The saturation field of the spin-3/2 Heisenberg J₁–J₂ chain with biquadratic exchange

Each site n ∈ ℤ has a spin Sₙ of length 3/2 (ħ = 1), and

H = H₀ − h Sᶻ_total, with H₀ = Σₙ [Sₙ·Sₙ₊₁ + 2 Sₙ·Sₙ₊₂ − 0.1 (Sₙ·Sₙ₊₁)² − 0.2 (Sₙ·Sₙ₊₂)²].

Bracket h_sat, the least h at which the polarized state is a ground state.

Bounds and percentage ranges are rounded outwards (lower ends down, upper ends up), but values after ≈ are rounded to the nearest. Excesses come from the printed numbers.

The polarized state has ⟨H₀⟩ = 9/4 + 2 × 9/4 − 0.1 × 81/16 − 0.2 × 81/16 = 5.23125 per site. A magnon (one spin lowered by a step) of momentum k costs h + T(k), with T(k) = −7.65 + 2.55 cos k + 5.1 cos 2k.

With u = cos k, h + T = h + 10.2u² + 2.55u − 12.75. This is h at k = 0 and h − 5.1 at k = π. Over all k, the largest root in h occurs at cos k = −1/8. Below it a magnon lowers the energy, so h_sat ≥ h₁ = 4131/320 ≈ 12.90938.

N magnons that change H₀ by E prove h_sat ≥ −E/N. A site named twice is lowered twice. On Bloch sums of the magnon pairs S₁S₁, S₁S₃, S₁S₄ and S₁S₅ with momentum 0, H₀ changes by [[−18.9, 4.2√3, 0, 0], [4.2√3, −14.4, 2.55, 5.1], [0, 2.55, −15.3, 2.55], [0, 5.1, 2.55, −15.3]], with lowest level at most −25.3541, so h_sat ≥ 12.6770, not yet above h₁. Each row below limits the span from the first magnon to the last, in sites, which cramps the larger N.

N | greatest span | states | momentum | mean span | h_sat ≥ | above h₁?
2 | 48 | 49 | 0 | 3.1 | 13.1102 | yes
3 | 24 | 325 | 0.54π | 9.7 | 13.0375 | yes
4 | 12 | 454 | 0 | 7.2 | 12.8300 | no
5 | 8 | 478 | 0.55π | 5.4 | 12.1651 | no
6 | 6 | 392 | π | 4.4 | 11.3229 | no

The two magnons favour S₁S₁ (32%), S₁S₃ (27%) and S₁S₅ (12%), with the rest spread over other configurations.

From above, H is the sum of the translates of

K = (1/2) (S₁·S₂ + S₂·S₃) + 2 S₁·S₃ − (1/20) [(S₁·S₂)² + (S₂·S₃)²] − (1/5) (S₁·S₃)² − h[(1/3) (Sᶻ₁ + Sᶻ₂ + Sᶻ₃)],

whose polarized state lies below all its states with 1, 2, 3 and 4 magnons beyond h ≈ 17.212, 17.8071, 16.028 and 12.021 respectively (no larger number needs more than the highest of these), so h_sat ≤ 17.808. Longer runs of sites, and added terms that cancel between translates, give these upper bounds:

cluster | equal shares | best terms added | excess over 13.1102 | time
S₁S₂S₃ | 17.808 | 13.614 | 3.8% | 0.1 s
S₁…S₄ | 13.999 | 13.542 | 3.3% | 0.3 s

So 13.1102 ≤ h_sat ≤ 13.542, which exceeds h₁ by 1.5 to 5.0%. The lower bound comes from the row with N = 2 and greatest span 48, and the upper from the row S₁…S₄, by separate certificates that are not printed.

With coupling g on (Sₙ·Sₙ₊₂)², and 2, 3 and 4 magnons kept within spans of only 32, 16 and 10 sites, which can understate or hide their binding:

g | h₁ | reached at | from 2 to 4 magnons | best upper bound on S₁…S₄
−0.1 | 16335/1184 ≈ 13.7965 | k ≈ 0.537π | not needed | 13.7965
−0.3 | 59643/4960 ≈ 12.0248 | k ≈ 0.544π | 12.9007 (N = 2) | 13.7111
−0.4 | 49923/4480 ≈ 11.1435 | k ≈ 0.548π | 12.8462 (N = 2) | 13.9286
−0.6 | 6615/704 ≈ 9.3963 | k ≈ 0.562π | 13.2824 (N = 3) | 14.5717
−0.8 | 19683/2560 ≈ 7.6887 | cos k = −17/64 | 13.9287 (N = 3) | 15.7658